Anticommutation bounds for the Kitaev model in a field on a pair of 7-rings joined through a linking site

With Pauli matrices X, Y, Z on 15 sites, H is the sum of
−XᵢXⱼ on i–j = 1–15, 5–6, 8–14, 10–11
−YᵢYⱼ on i–j = 1–2, 3–4, 6–7, 8–15, 9–10, 11–12, 13–14
−3ZᵢZⱼ on i–j = 1–7, 2–3, 4–5, 8–9, 12–13
−Zᵢ on every site
Bound its lowest eigenvalue E₀.

Bounds, including those on the stars' eigenvalues, are rounded outwards (lower ones down, upper ones up). Percentages come from the printed bounds.

The 31 terms alone give E₀ ≥ −26×1 − 5×3 = −41. If strings P anticommute in pairs, (Σ cP)² = Σ c². Split H into such groups, and add up their minima:
  −X₁X₁₅ − Y₁Y₂ − 3Z₁Z₇ ≥ −√11
  −X₅X₆ − 3Z₄Z₅ ≥ −√10
  −X₈X₁₄ − Y₈Y₁₅ − 3Z₈Z₉ ≥ −√11
  −X₁₀X₁₁ − Y₁₁Y₁₂ − Z₁₁ ≥ −√3
  −Y₃Y₄ − 3Z₂Z₃ ≥ −√10
  −Y₆Y₇ − Z₇ ≥ −√2
  −Y₉Y₁₀ − Z₉ ≥ −√2
  −Y₁₃Y₁₄ − 3Z₁₂Z₁₃ ≥ −√10
  the 12 terms left, one by one, ≥ −12
So E₀ ≥ −2×√11 − 3×√10 − √3 − 2×√2 − 12×1 ≥ −32.681.

Halving some terms between two groups does better:
  −0.5X₁X₁₅ − 0.5Y₁Y₂ − 3Z₁Z₇ ≥ −√9.5
  −0.5X₁X₁₅ − 0.5Y₁Y₂ − Z₁ ≥ −√1.5
  −0.5X₅X₆ − 0.5Y₆Y₇ − Z₆ ≥ −√1.5
  −0.5X₅X₆ − 3Z₄Z₅ ≥ −√9.25
  −0.5X₈X₁₄ − 0.5Y₈Y₁₅ − 3Z₈Z₉ ≥ −√9.5
  −0.5X₈X₁₄ − 0.5Y₈Y₁₅ − Z₈ ≥ −√1.5
  −0.5X₁₀X₁₁ − 0.5Y₉Y₁₀ − Z₁₀ ≥ −√1.5
  −0.5X₁₀X₁₁ − 0.5Y₁₁Y₁₂ − Z₁₁ ≥ −√1.5
  −0.5Y₃Y₄ − 3Z₂Z₃ ≥ −√9.25
  −0.5Y₃Y₄ − Z₃ ≥ −√1.25
  −0.5Y₆Y₇ − Z₇ ≥ −√1.25
  −0.5Y₉Y₁₀ − Z₉ ≥ −√1.25
  −0.5Y₁₁Y₁₂ − Z₁₂ ≥ −√1.25
  −0.5Y₁₃Y₁₄ − 3Z₁₂Z₁₃ ≥ −√9.25
  −0.5Y₁₃Y₁₄ − Z₁₄ ≥ −√1.25
  the 5 terms left, one by one, ≥ −5
So E₀ ≥ −2×√9.5 − 5×√1.5 − 3×√9.25 − 5×√1.25 − 5×1 ≥ −32.003.

Or split H into stars, each with the field on a site and half of each of its bonds. Their lowest eigenvalues are at least −2.599 for {1,8}, −2.55 for {2,3,4,5,7,9,12,13} and −1.225 for {6,10,11,14,15}, so E₀ ≥ −31.723.

From above, take a stabilizer state with Z₁ = Z₂ = Z₃ = Z₄ = Z₅ = Z₆ = Z₇ = Z₈ = Z₉ = Z₁₀ = Z₁₁ = Z₁₂ = Z₁₃ = Z₁₄ = Z₁₅ = +1. Then Z₁Z₇ = Z₁·Z₇ = +1, Z₂Z₃ = Z₂·Z₃ = +1, Z₄Z₅ = Z₄·Z₅ = +1, Z₈Z₉ = Z₈·Z₉ = +1 and Z₁₂Z₁₃ = Z₁₂·Z₁₃ = +1. The other 11 terms average 0, as each anticommutes with one of these (X₁X₁₅ with Z₁, X₅X₆ with Z₅, X₈X₁₄ with Z₈, X₁₀X₁₁ with Z₁₀, Y₁Y₂ with Z₁, Y₃Y₄ with Z₃, Y₆Y₇ with Z₆, Y₈Y₁₅ with Z₈, …). So E₀ ≤ −5×3 − 15×1 = −30.

A Lanczos vector on 32,768 states certifies E₀ ≤ −31.14522. Relative to that upper bound, the groups are 2.8% off, the stars 1.9% and the stabilizer state 3.7%. A moment bound minimizes ⟨H⟩ requiring only ⟨O†O⟩ ≥ 0, for O in the span of 1 and:
  the 45 single Paulis (170 moments after symmetry): E₀ ≥ −32.576, 4.6% off
  the 31 terms, knowing only which anticommute (Lovász): E₀ ≥ −31.507, 1.2% off
  the terms, with their true products (440 moments): E₀ ≥ −31.286, 0.45% off
  + all strings on a site or bond (1680 moments, 2 s): E₀ ≥ −31.1463, 0.0035% off
  + products of touching terms (2105 moments, 4 s): E₀ ≥ −31.1454, <0.001% off

Uncertified means of each type of term:
term | Lovász | last relaxation | a ground state
XX | 0.277 | 0.252 | 0.252
YY | 0.257 | 0.175 | 0.175
ZZ | 0.963 | 0.964 | 0.964
Z | 0.943 | 0.963 | 0.963